First hole band in a continuum model of twisted bilayer MoSe₂ at 2.5°

Take a moiré period of 7.5 nm and a mass of 0.6 mₑ, rounded so that a wave p = (h, j), in reciprocal vectors 60° apart, costs 59|p|² = 59(h² + hj + j²) meV. Summing over g = (1, 0), (−1, 1), (0, −1), and with illustrative couplings, one valley's holes see −22 Σ cos(g·r + 128°) in layer 1 and −22 Σ cos(g·r − 128°) in layer 2. Tunnelling out of layer 2 multiplies by −24 Σ exp(iq·r), over q = (−1/3, −1/3), (2/3, −1/3), (−1/3, 2/3). Bloch vector k has p = k + G + K in layer 1 and k + G − K in layer 2, with K = (1/3, 1/3). G is any reciprocal vector. With bands E₁(k) ≤ E₂(k) ≤ …, bound the first one's width W and the gap Δ = min E₂ − max E₁, and test whether the band is topological.

Bounds not marked as approximate are rounded outwards (lower ones down, upper ones up), scaled squared distances up and margins down. Percentages and bounds on W and Δ come from the printed numbers.

The potential is at least −65.4 and the tunnelling at most 72 in norm, so H ≥ 59|p|² − 137.4. Using that on the waves beyond a cutoff, in the Schur complement, gives a lower matrix to set against Ritz's. At Γ and ±K, combine each wave with its turns by 120°, which takes (1, 0) to (−1, 1), and by 240°, weighted by 1, ωᵐ and ω²ᵐ, with ω = exp(2πi/3). H conserves this rotation index m, and the waves with |p|² ≤ 1/3 give these small matrices:

k | m | layer: diagonal entry | size of coupling | lowest level ≤ | with more waves
Γ | 0 | 1: 59/3 − 22 cos 128° ≈ 33.211; 2: 59/3 − 22 cos 128° ≈ 33.211 | 48 | −14.78 | [−17.10, −17.09]
Γ | 1 | 1: 59/3 − 22 cos 248° ≈ 27.91; 2: 59/3 − 22 cos 248° ≈ 27.91 | 24 | 3.91 | [−9.34, −9.33]
Γ | 2 | 1: 59/3 − 22 cos 8° ≈ −2.119; 2: 59/3 − 22 cos 8° ≈ −2.119 | 24 | −26.11 | [−27.53, −27.52]
K | 0 | 1: 59/3 − 22 cos 128° ≈ 33.21; 2: 0 | 24√3 | −28.15 | [−32.95, −32.94]
K | 1 | 1: 59/3 − 22 cos 8° ≈ −2.119 | – | −2.11 | [−19.39, −19.38]
K | 2 | 1: 59/3 − 22 cos 248° ≈ 27.91 | – | 27.91 | [0.06, 0.07]

Inversion with the layers swapped gives −K the levels of K, with the same m. In the whole zone |k| ≤ 1/√3, and one lower matrix serves for all levels below −16 if the omitted waves lie higher:

waves | omitted waves at least | upper − lower for E₁ and E₂ at the corners
24 | 59(√(13/3) − 1/√3)² − 137.4 ≈ −4 | up to about 28
42 | 59(√(19/3) − 1/√3)² − 137.4 ≈ 84 | up to about 0.090
72 | 59(√(31/3) − 1/√3)² − 137.4 ≈ 273 | up to about 0.00025

The symmetry k → −k, the rotations and a mirror with complex conjugation leave 1/12 of the zone, a triangle with corners Γ = (0, 0), M = (1/2, 0) and K = (1/3, 1/3). Cut it into cells, and let μ ≤ E₁ be the lower matrix's least eigenvalue. For any point c, μ − 59|k − c|² is concave in k, so its least value at the corners bounds the whole cell. With rounded entries, four triangles give E₁ ≥ −33.90:

corners | μ there | c | 59 × squared distance to c | least difference
Γ, (1/4, 0), (1/6, 1/6) | −27.53, −30.30, −30.89 | (0.16, 0.12) | 3.50, 0.70, 0.15 | −31.04
(1/6, 1/6), (1/3, 1/12), K | −30.89, −31.87, −32.95 | (0.32, 0.25) | 2.56, 1.52, 0.49 | −33.45
(1/4, 0), M, (1/6, 1/6) | −30.30, −32.30, −30.89 | (0.38, 0.06) | 1.67, 0.64, 2.02 | −32.94
(1/3, 1/12), M, K | −31.87, −32.30, −32.95 | (0.41, 0.19) | 1.51, 1.60, 0.92 | −33.90

From above, freeze each cell's lowest state at its centre. Its energy is convex in k, so the corners prove E₁ ≤ −25.84:

corners | frozen state's energy there
Γ, (1/4, 0), (1/12, 1/12) | −25.84, −29.12, −28.48
(1/12, 1/12), (1/4, 0), (1/6, 1/6) | −28.28, −29.68, −30.43
(1/6, 1/6), M, K | −29.91, −30.63, −31.75
(1/4, 0), M, (1/6, 1/6) | −29.86, −31.29, −29.79

E₂ is bounded from below like E₁, after adding to the lower matrix a large multiple of the projector on the centre's lowest state, which has rank one. Conversely, E₁ ≤ −32.9496 at K, E₁ ≥ −27.5213 at Γ and E₂ ≤ −20.1122 at M, so Δ ≤ 7.4091 and W ≥ 5.4283. The slack is the distance to that, as a share of it. Now bisect the worst cell repeatedly, each half keeping its parent's bound if that is better. Here the corner values and distances aren't rounded.

triangles, at most | min E₁ ≥ | max E₁ ≤ | min E₂ ≥ | W ≤ | slack | time
4 | −33.88 | −25.84 | −21.94 | 8.04 | 48% | 0.2 s
16 | −32.9580 | −27.5207 | −20.2654 | 5.4373 | 0.17% | 0.7 s
64 | −32.9580 | −27.5207 | −20.1125 | 5.4373 | 0.17% | 1.6 s

So 5.4283 ≤ W ≤ 5.4373 and 7.4082 ≤ Δ ≤ 7.4091 meV. The band is isolated, with Δ/W ≥ 1.3, and has m = 2, 0 and 0 at Γ, K and −K. Up to sign, their sum is the Chern number modulo 3, so it isn't zero.

As the bias (half of which is added to layer 1, and half taken from the last layer) varies from its 0 meV, these are the lowest state's m and the least margin by which it lies below the next:

bias | Γ | K | −K
0 | 2, by 10 | 0, by 13 | 0, by 13
5 | 2, by 10 | 0, by 16 | 0, by 10
15 | 2, by 11 | 0, by 23 | 0, by 4.7
40 | 2, by 16 | 0, by 39 | 1, by 7.0
80 | 2, by 22 | 0, by 52 | 1, by 18

So bands 1 and 2 touch at −K between 15 and 40.